Temple's bound for Be₂H⁸⁺ as an evenly spaced chain

Nuclei 1–3, of charges 4, 1, 4, are fixed on the z axis at 0, 0.8 and 1.6. An electron in ℝ³, at distances r₁, r₂, r₃ from them, has H = −½Δ − 4/r₁ − 1/r₂ − 4/r₃ in atomic units. We enclose its ground energy E from a trial function's mean ⟨H⟩ and variance σ².

Bounds are rounded outwards (lower ones down, upper ones up), and gaps come from the printed numbers. Each basis's ⟨H⟩ and Eckart's numerator are rounded up, and ρ and Eckart's denominator down.

The point group D∞h makes the sites within {1,3} equivalent. The distances, which the sums use unrounded, are
site | to 1 | to 2 | to 3 | others' charge/distance, summed | ⟨H⟩ in its 1s orbital
1 | 0 | 0.8 | 1.6 | 3.75 | −11.7
2 | 0.8 | 0 | 0.8 | 10.0 | −6.87

The ground state has no node, so the group leaves it unchanged, and all trial functions below are invariant too. If ρ is at most the next level of that symmetry, then ⟨(H−E)(H−ρ)⟩ ≥ 0, so E ≥ ⟨H⟩ − σ²/(ρ − ⟨H⟩) once ⟨H⟩ < ρ. Birman–Schwinger with N Sturmian shells on each of the 3 sites and a bounded tail certifies these floors under the first three such levels:
N | lowest | second | third | time
2 | −16.2 | −8.54 | −6.78 | 30 ms
4 | −13.2 | −7.40 | −5.03 | 20 ms
6 | −12.5 | −7.04 | −4.80 | 30 ms
8 | −12.3 | −6.91 | −4.73 | 30 ms
12 | −12.1 | −6.83 | −4.69 | 60 ms
20 | −12.05 | −6.791 | −4.669 | 0.2 s
So take ρ = −6.8.

As a first trial function u, add up
2e^(−1.5rᵢ²) + 10e^(−8rᵢ²) + 7e^(−50rᵢ²) for i = 1,3;
e^(−1.5r₂²) + e^(−8r₂²).
With T = −½Δ and V = T − H, normalized u has ⟨T⟩ = 7.04, ⟨V⟩ = 18.92, ‖Tu‖² = 207.1, 2⟨Tu,Vu⟩ = 582.7 and ⟨V²⟩ = 571.1. So ⟨H⟩ is in [−11.89, −11.88] and σ² = ‖Hu‖² − ⟨H⟩² ≈ 207.1 − 582.7 + 571.1 − 141.2, from unrounded integrals, is at most 54.3, which gives E ≥ −11.89 − 54.3/5.08 ≥ −22.6.

Now give each site Gaussians with exponents 0.4×2.5ʲ, j = 0–31 for s, 1–10 for p, 1–6 for d and 2–4 for f, and keep their combinations of that symmetry; the interval integrals take 2.5 s. Temple uses the Ritz vector, and Lehmann's bound is Temple's maximized over the basis, which grows in j or in angular momentum, whichever gives the smaller σ². The split is the percentage of σ² within 0.03 of a site, from 0.03 to 0.3, and beyond 0.3 (uncertified).
basis | size | ⟨H⟩ | σ² ≤ | split | Temple | Lehmann | its gap/(−E)
s, j≤3 | 8 | −11.41 | 57.2 | 40/53/7 | −23.9 | −13.9 | 21%
s, j≤6 | 14 | −11.98 | 41.7 | 87/12/1 | −20.1 | −13.4 | 12%
s, j≤10 | 22 | −12.008 | 8.58 | 95/2/3 | −13.66 | −12.82 | 6.8%
s, j≤15 | 32 | −12.008 | 1.20 | 71/10/19 | −12.24 | −12.23 | 1.8%
s, j≤20 | 42 | −12.0081 | 0.443 | 22/27/51 | −12.094 | −12.055 | 0.39%
sp, j≤20 | 52 | −12.0250 | 0.133 | 69/9/22 | −12.051 | −12.048 | 0.19%
sp, j≤25 | 62 | −12.02502 | 0.0537 | 22/24/54 | −12.0353 | −12.0320 | 0.058%
spd, j≤25 | 74 | −12.02599 | 0.0103 | 87/4/9 | −12.0280 | −12.0279 | 0.016%
spd, j≤31 | 86 | −12.025990 | 0.00208 | 35/18/47 | −12.02639 | −12.02631 | 0.0027%
spdf, j≤31 | 89 | −12.025997 | 0.00155 | 43/16/41 | −12.02630 | −12.02624 | 0.0020%
In the last row Temple's bound is 0.00155/5.23 ≈ 0.00030 under ⟨H⟩, and beats the Sturmian floor −12.05.

Raising the top exponent from 3815 to 372529 divides σ² by 7.2 and lifts Temple's bound by 1.4, while the unrounded ⟨H⟩ moves by 8×10⁻⁵. A missing cusp costs variance in proportion to (charge × ψ)² at the site. The best ψ has |ψ| = 3.0 at {1,3} and |ψ| = 0.59 at {2}, which, counting every site, predicts shares of 100% and <1%; within 0.03 of the sites, the row s, j≤10 has 100% and <1%. In the row s, j≤3, Lehmann's vector cuts Temple's error, measured from −12.025997, 6.3-fold although only 37% of it is the wanted state; 60% is the last row's second Ritz state, at −6.78.

Leaving out some of the 89 functions moves the two unrounded bounds as follows:
left out | ⟨H⟩ rises by | Lehmann falls by
j>10 | 8.1×10⁻⁵ | 0.12
exponents up to 1 | 0.0040 | 0.0042
p | 0.0022 | 0.0029
d | 0.00089 | 0.0036
f | 6.9×10⁻⁶ | 6.2×10⁻⁵
those on {1,3} | 1.6 | 1.2
those on {2} | 0.0058 | 0.0045

With ρ = −8.54 from N = 2, Temple's last gap would be 0.00044 in place of 0.00030. Ignoring symmetry, ρ couldn't exceed the first excited level, about −11.644 (uncertified), which would widen the gap at least 13-fold. Lehmann's method with two levels under ρ = −4.67 gives E ≥ −12.02617. Its floor for the second level of this symmetry, with the second Ritz value, puts that level in [−6.77814, −6.77768], which is [5.24785, 5.24849] above E. By Eckart's inequality, at most (⟨H⟩ − E)/(ρ − E) ≤ 0.00018/5.22 ≤ 3.5×10⁻⁵ of the last Ritz vector's squared norm lies outside the true state. Altogether −12.02617 ≤ E ≤ −12.025997.